29 particles with the Riesz repulsion 1/r⁹ in a periodic 3D cell

29 identical classical particles lie in a periodic cell of volume 29, which is a 2 : 2 : 1 box. They and their images interact by v(r) = 1/r⁹. Enclose e₀, the least value of the energy per particle e.

Bounds are rounded outwards (lower ones down, upper ones up). Gaps come from the printed bounds.

The edges are 3.871, 3.871, 1.935, and the wave exp(2πik·x) with indices (n₁ n₂ n₃) has k² = q/14.984, where q = n₁² + n₂² + 4n₃². Take Ewald's split v = s + w with s = ∫ exp(−τr²) τ^(7/2) dτ/Γ(9/2) over τ > π, and let a hat denote the Fourier transform. Then e = b + ½ Σ s(r) + ½ Σ m ŵ(k). The first sum is over a particle's partners and images, averaged over particles, and the second over k ≠ 0, with m = |Σ exp(2πik·x)|²/841. The constant is b = [ŵ(0) − w(0)]/2 = 0.825. Both sums are nonnegative, so e₀ ≥ 0.82.

A Bravais lattice fits if its reciprocal basis has integer indices with determinant ±29. The best found are:
basis | q | first three r (partners) | ½ Σ s | ½ Σ m ŵ | e, at most
(1 0 2) (2 3 −1) (4 −1 0) | 17, 17, 17 | 1.062 (2), 1.084 (2), 1.103 (2) | 1.25 | 0.24 | 2.32
(1 −3 1) (1 −1 −2) (3 2 1) | 14, 18, 17 | 1.025 (2), 1.027 (2), 1.07 (2) | 1.64 | 0.27 | 2.74
(3 −1 −1) (1 0 2) (1 4 1) | 14, 17, 21 | 0.974 (2), 1.095 (2), 1.109 (2) | 1.70 | 0.27 | 2.80
(3 1 1) (1 −1 −2) (1 −4 0) | 14, 18, 17 | 0.981 (2), 1.027 (2), 1.119 (2) | 1.79 | 0.27 | 2.89
None of 304 numerical descents beats the first.

Following Delsarte and Yudin, move a function g(x) = Σ g_k cos(2πk·x)/29 from the first sum to the second. Both stay nonnegative if g lies below s summed over images and g_k ≥ −ŵ(k), and the bound rises by [g₀ − g(0)]/2. Linear programs find g, and Taylor bounds on boxes prove the inequality. Gaps are relative to the 1.50 between b and the upper bound. Unused waves have g_k = 0, so their ½ Σ m ŵ is dropped, which is listed for the best trial on the same scale. The relaxed (dual) optimum can give an unused wave an impossible m ≤ −0.002, and the first with k² < 5.5 is named.
q up to | waves | lower bound | gap | dropped | violated | seconds
5 | 30 | 1.03 | 86% | 16% | m(1 1 1) = −0.37 | 0.4
10 | 78 | 1.62 | 47% | 16% | m(2 2 1) = −0.35 | 0.5
18 | 168 | 1.90 | 28% | 4.0% | m(3 0 2) = −0.11 | 0.99
36 | 454 | 2.12 | 13% | under 0.1% | m(1 0 3) = −0.11 | 1.9
54 | 862 | 2.15 | 11% | under 0.1% | m(4 2 3) = −0.030 | 5.9
73 | 1328 | 2.15 | 11% | under 0.1% | m(3 2 4) = −0.055 | 6.9
So 2.15 ≤ e₀ ≤ 2.32.

Some waves of the best certificate, with m averaged over those related by symmetry (uncertified; 0 means zero within the solvers' tolerance):
indices | number | q | k | ŵ | ŵ + g_k | m, relaxed | m, trial
(1 0 0) | 4 | 1 | 0.258 | 3.65 | 10.2 | 0 | 0
(1 1 0) | 4 | 2 | 0.365 | 2.73 | 7.92 | 0 | 0
(0 0 1) | 2 | 4 | 0.517 | 1.57 | 4.65 | 0 | 0
(2 2 1) | 8 | 12 | 0.895 | 0.201 | 0.336 | 0 | 0
(3 0 1) | 8 | 13 | 0.931 | 0.157 | 0.190 | 0 | 0
(3 2 0) | 8 | 13 | 0.931 | 0.157 | 0.208 | 0 | 0
(3 1 1) | 16 | 14 | 0.967 | 0.123 | 0.11 | 0 | 0
(0 0 2) | 2 | 16 | 1.033 | 0.0754 | 0 | 0.41 | 0
(4 0 0) | 4 | 16 | 1.033 | 0.0754 | 0.012 | 0 | 0
(1 0 2) | 8 | 17 | 1.065 | 0.0592 | 0.0043 | 0 | 0.25
(3 2 1) | 16 | 17 | 1.065 | 0.0592 | 0 | 0.11 | 0.13
(4 1 0) | 8 | 17 | 1.065 | 0.0592 | 0 | 0.074 | 0.25
(1 1 2) | 8 | 18 | 1.096 | 0.0466 | 0.0049 | 0 | 0
(3 3 0) | 4 | 18 | 1.096 | 0.0466 | 0 | 0.097 | 0
(2 0 2) | 8 | 20 | 1.155 | 0.0289 | 0 | 0.032 | 0
(4 0 1) | 8 | 20 | 1.155 | 0.0289 | 0 | 0.14 | 0
(4 2 0) | 8 | 20 | 1.155 | 0.0289 | 0 | 0.12 | 0
(2 1 2) | 16 | 21 | 1.184 | 0.0228 | 0 | 0.13 | 0
(4 1 1) | 16 | 21 | 1.184 | 0.0228 | 0 | 0.22 | 0.13
(3 3 1) | 8 | 22 | 1.212 | 0.0180 | 0 | 0.21 | 0.25
(5 1 2) | 16 | 42 | 1.674 | 0.000178 | 0.018 | 0 | 0.13
Over all waves, and from unrounded values, the trial's ½ Σ (ŵ + g_k) m is 30% of the gap, with 12% from (5 1 2), and its pairs' s − g is the rest.

The infinite fcc crystal has e = 2.21. That lies within the enclosure, so no frustration is proved.